Three lower bounds compared for a well between two plateaus

(a) A particle on the line has H = −d²/dx² + V with V = 20 tanh⁴x − (1/4) tanh²x + tanh x (ħ²/2m = 1). E₀ is its lowest energy. Bound E₀ by a solvable potential, by a factorization and by Temple's inequality.
(b) As in (a), with V = 20 tanh⁴x − 2 tanh²x + tanh x.

Bounds are rounded outwards (lower ones down, upper ones up), and energy variances are rounded up. Gaps, percentages and ratios of misses come from the rounded numbers as printed.

(a) Put t = tanh x ∈ (−1, 1), so that t′ = 1 − t² and V = 20t⁴ − t²/4 + t, which tends to 75/4 on the left and 83/4 on the right.

The Rosen–Morse potential V₀ = 6t² + t has levels eₙ = 6 − (2 − n)² − (1/4)/(2 − n)² while 2 − n > √2/2, and a continuum from 5. Since
  V − V₀ + 1/2 = 20t⁴ − 25t²/4 + 1/2 = 20(t² − 5/32)² + 3/256 ≥ 0
min–max gives E₀ ≥ 31/16 − 1/2 = 23/16.

For real W(x), integrating ‖ψ′ + Wψ‖² by parts gives H = A†A + U, with A = d/dx + W and U = V + W′ − W². As A†A ≥ 0, E₀ ≥ inf U, and a number lies under U if the difference can be written with no negative term. With W = bt³ + at, U = −b²t⁶ + (−2ab − 3b + 20)t⁴ + (−a² − a + 3b − 1/4)t² + t + a, and inf U is largest near a = 1.98 and b = 2.14. For W = 2t³ + 2t,
  W′ = −6t⁴ + 4t² + 2 and W² = 4t⁶ + 8t⁴ + 4t²
  U = −4t⁶ + 6t⁴ − t²/4 + t + 2
  U − 5/3 = −4t⁶ + 6t⁴ − t²/4 + t + 1/3 = (t + 1/3)²[(t − 1/3)²[4(t + 1)(1 − t) + 10/9] + 214/3213] + (3721/4284)(t + 302/549)² ≥ 0
so E₀ ≥ 5/3 > 1.666.

Let E₁ be the bottom of the rest of the spectrum. The Rosen–Morse potential V₀ = 130t²/9 + 10t/9 has levels eₙ = 130/9 − (10/3 − n)² − (25/81)/(10/3 − n)² while 10/3 − n > √5/3, and a continuum from 40/3. Since
  V − V₀ + 17/6 = 20t⁴ − 529t²/36 − t/9 + 17/6 = 20(t² − 3/8)² + (4/27)(t − 3/8)² + 17t²/108 ≥ 0
min–max gives E₁ ≥ 3944/441 − 17/6 = 5389/882 > 6. If E₁ ≥ ρ, then (H − E₀)(H − ρ) ≥ 0, so a state of mean energy η < ρ and variance σ² gives Temple's bounds η − σ²/(ρ − η) ≤ E₀ ≤ η.

For ψ = φ = sech³x, (H − 3)ψ = (20t⁴ − 49t²/4 + t)φ. Averaging over the normalized φ², (n + 6)⟨tⁿ⁺¹⟩ = n⟨tⁿ⁻¹⟩, so ⟨t⟩ = 0, ⟨t²⟩ = 1/7, ⟨t³⟩ = 0, ⟨t⁴⟩ = 1/21, ⟨t⁵⟩ = 0, ⟨t⁶⟩ = 5/231 and ⟨t⁸⟩ = 5/429. Then
  (ψ, (H − 3)ψ) = ⟨20t⁴ − 49t²/4 + t⟩ = 20/21 − 7/4 = −67/84
  ‖(H − 3)ψ‖² = ⟨400t⁸ − 490t⁶ + 40t⁵ + 2401t⁴/16 − 49t³/2 + t²⟩ = 2000/429 − 350/33 + 343/48 + 1/7 = 64607/48048
so η = 3 − 67/84 = 185/84 and σ² = 64607/48048 − (67/84)² < 0.709. Thus E₀ ≥ 185/84 − 0.709/(6 − 185/84) > 2.015.

So 2.015 ≤ E₀ ≤ 2.203, a gap of 8.0% of the zero-point energy (2.34). Numerically (uncertified) E₀ ≈ 2.1470. On the same scale the lower bounds 1.437, 1.666 and 2.015 miss it by 30%, 21% and 5.6%, and the upper by 2.4%. Here Temple's inequality comes 0.481/0.132 ≈ 3.6 times closer than the factorization.

(b) Put t = tanh x ∈ (−1, 1), so that t′ = 1 − t² and V = 20t⁴ − 2t² + t, which tends to 17 on the left and 19 on the right.

The Rosen–Morse potential V₀ = 6t² + t has levels eₙ = 6 − (2 − n)² − (1/4)/(2 − n)² while 2 − n > √2/2, and a continuum from 5. Since
  V − V₀ + 4/5 = 20t⁴ − 8t² + 4/5 = 20(t² − 1/5)² ≥ 0
min–max gives E₀ ≥ 31/16 − 4/5 = 91/80.

With W = bt³ + at, U = −b²t⁶ + (−2ab − 3b + 20)t⁴ + (−a² − a + 3b − 2)t² + t + a, and inf U is largest near a = 1.72 and b = 2.23. For W = 2t³ + 5t/3,
  W′ = −6t⁴ + 13t²/3 + 5/3 and W² = 4t⁶ + 20t⁴/3 + 25t²/9
  U = −4t⁶ + 22t⁴/3 − 4t²/9 + t + 5/3
  U − 4/3 = −4t⁶ + 22t⁴/3 − 4t²/9 + t + 1/3 = (t + 1/3)²[(t − 1/3)²[4(t + 1)(1 − t) + 22/9] + 1/27] + (t + 79/162)² + 311/26244 ≥ 0
so E₀ ≥ 4/3 > 1.333.

The Rosen–Morse potential V₀ = 130t²/9 + 10t/9 has levels eₙ = 130/9 − (10/3 − n)² − (25/81)/(10/3 − n)² while 10/3 − n > √5/3, and a continuum from 40/3. Since
  V − V₀ + 7/2 = 20t⁴ − 148t²/9 − t/9 + 7/2 = 20(t² − 5/12)² + (2/9)(t − 1/4)² + 1/72 ≥ 0
min–max gives E₁ ≥ 3944/441 − 7/2 = 4801/882 > 16/3.

For ψ = φ = (sech x)^(11/4), (H − 11/4)ψ = (20t⁴ − 197t²/16 + t)φ. Averaging over the normalized φ², (n + 11/2)⟨tⁿ⁺¹⟩ = n⟨tⁿ⁻¹⟩, so ⟨t⟩ = 0, ⟨t²⟩ = 2/13, ⟨t³⟩ = 0, ⟨t⁴⟩ = 12/221, ⟨t⁵⟩ = 0, ⟨t⁶⟩ = 40/1547 and ⟨t⁸⟩ = 16/1105. Then
  (ψ, (H − 11/4)ψ) = ⟨20t⁴ − 197t²/16 + t⟩ = 240/221 − 197/104 = −1429/1768
  ‖(H − 11/4)ψ‖² = ⟨400t⁸ − 985t⁶/2 + 40t⁵ + 38809t⁴/256 − 197t³/8 + t²⟩ = 1280/221 − 19700/1547 + 116427/14144 + 2/13 = 142861/99008
so η = 11/4 − 1429/1768 = 3433/1768 and σ² = 142861/99008 − (1429/1768)² < 0.79. Thus E₀ ≥ 3433/1768 − 0.79/(16/3 − 3433/1768) > 1.708.

So 1.708 ≤ E₀ ≤ 1.942, a gap of 11% of the zero-point energy (2.19). Numerically (uncertified) E₀ ≈ 1.8768. On the same scale the lower bounds 1.137, 1.333 and 1.708 miss it by 34%, 25% and 7.7%, and the upper by 3.0%. Here Temple's inequality comes 0.5438/0.1688 ≈ 3.2 times closer than the factorization.